Bound states of a waveguide junction with three leads

· · · ↑ · · · · ·
· · · A B C · · ·
← D · · E · · · ·
· F G H I J K L M
· N · O P · Q · ↓
· · · R · · · · ·

The lettered columns are 2, 2, 2, 2, 2, 2, 1 and 3 wide, and the rows, from the top, 1, 2, 2, 3 and 2 high. Each arrow continues its row or column to infinity. With hard walls, bound the eigenvalues λₙ of −∇² below the continuum.

Bounds are rounded outwards (lower ones down, upper ones up). Gaps and binding energies come from the printed numbers.

The leads are 2 and 3 wide, so the continuum's edge is π²/9 = 1.096623. Hersch's method gives each shared border its own number p, and adds p∫ψ² over that border to the energy on one side and −p∫ψ² on the other, which changes nothing in total. Each piece then separates into intervals with these Robin coefficients at their ends (∞ at walls), and λ₁ is at least the lowest piece's level. The table gives each interval's two coefficients and its ground state, with rounded constants and coordinates measured within the piece, and adds up the exact levels, each rounded down.

piece | x ends: ground state | y ends: ground state | level ≥
A | (∞, −1.91): sinh(1.91x) | (∞, 1.28): sin(2.12y) | −3.642 + 4.473 = 0.831
B | (1.91, 3): sin(1.13(2−x) + 0.36) | (−1.14, ∞): sinh(0.657(1−y)) | 1.266 − 0.432 = 0.834
C | (−3, ∞): sinh(3.00(2−x)) | (∞, ∞): sin(πy) | −9.000 + 9.869 = 0.869
D | (1.28, ∞): sin(1.20(2−x)) | (−0.85, ∞): sinh(0.777(2−y)) | 1.428 − 0.605 = 0.823
E | (∞, ∞): sin(πx/2) | (−1.28, 1.14): cosh(1.28(2−y) + 1.4) | 2.467 − 1.641 = 0.826
F | (∞, −0.46): sin(0.243x) | (1.28, 0.85): cos(0.872y − 0.97) | 0.059 + 0.761 = 0.820
G | (0.46, −1.27): cosh(1.28x + 0.38) | (∞, ∞): sin(πy/2) | −1.632 + 2.467 = 0.835
H | (1.27, −0.2): sin(0.401x + 0.31) | (0.04, ∞): sin(0.810(2−y)) | 0.160 + 0.656 = 0.816
I | (0.2, 1.28): sin(0.683(2−x) + 0.49) | (0.03, 1.28): sin(0.594(2−y) + 0.43) | 0.466 + 0.352 = 0.818
J | (−1.28, 0.79): cosh(1.28(2−x) + 0.72) | (∞, ∞): sin(πy/2) | −1.648 + 2.467 = 0.819
K | (−0.79, 1.2): sinh(0.775(2−x) + 0.77) | (1.28, ∞): sin(1.20(2−y)) | −0.601 + 1.428 = 0.827
L | (−1.2, 0.53): cosh(1.28(1−x) + 0.44) | (∞, ∞): sin(πy/2) | −1.638 + 2.467 = 0.829
M | (−0.53, ∞): sinh(0.471(3−x)) | (0.53, ∞): sin(1.02(2−y)) | −0.222 + 1.048 = 0.826
N | (∞, ∞): sin(πx/2) | (∞, −1.28): sinh(1.28y) | 2.467 − 1.636 = 0.831
O | (∞, 0.05): sin(0.816x) | (1.29, −0.04): sin(0.391y + 0.29) | 0.665 + 0.153 = 0.818
P | (−0.05, ∞): sin(0.752(2−x)) | (∞, −0.03): sin(0.504y) | 0.565 + 0.253 = 0.818
Q | (∞, ∞): sin(πx/2) | (∞, −1.28): sinh(1.28y) | 2.467 − 1.636 = 0.831
R | (∞, ∞): sin(πx/2) | (∞, −1.29): sinh(1.27y) | 2.467 − 1.624 = 0.843

The leads at A and D, with p = −1.28, have π²/4 − 1.28² ≥ 0.829 and the lead at M, with p = −0.53, has π²/9 − 0.53² ≥ 0.815. So λ₁ ≥ 0.815.

Cutting off a lead 1.5 widths down with a Robin wall of coefficient κ leaves a tail that costs at least its threshold minus κ². So λₙ is at least the smaller of that and the cut region's n-th level, which finite elements bound by Lehmann–Goerisch. The same functions, with tails that decay at the rate κ, give upper bounds. Binding is the edge minus the upper bound.

n | widest lead's κ | lower | upper | binding/edge | gap/binding
1 | 0.4628 | 0.882348 | 0.882363 | 19.5% | 0.0070%

Neumann cuts at the arrows' tails (Robin ones in narrower leads) leave level 2 at or above 1.400, so exactly one level lies below the edge. The maps give the trial probabilities in percent (uncertified).

n = 1, with under 1% in the leads:
 ·  · <1 <1 <1  ·  ·  ·
<1  ·  ·  1  ·  ·  ·  ·
<1 <1 17 23  1 <1 <1 <1
<1  · 30 28  · <1  ·  ·
 ·  · <1  ·  ·  ·  ·  ·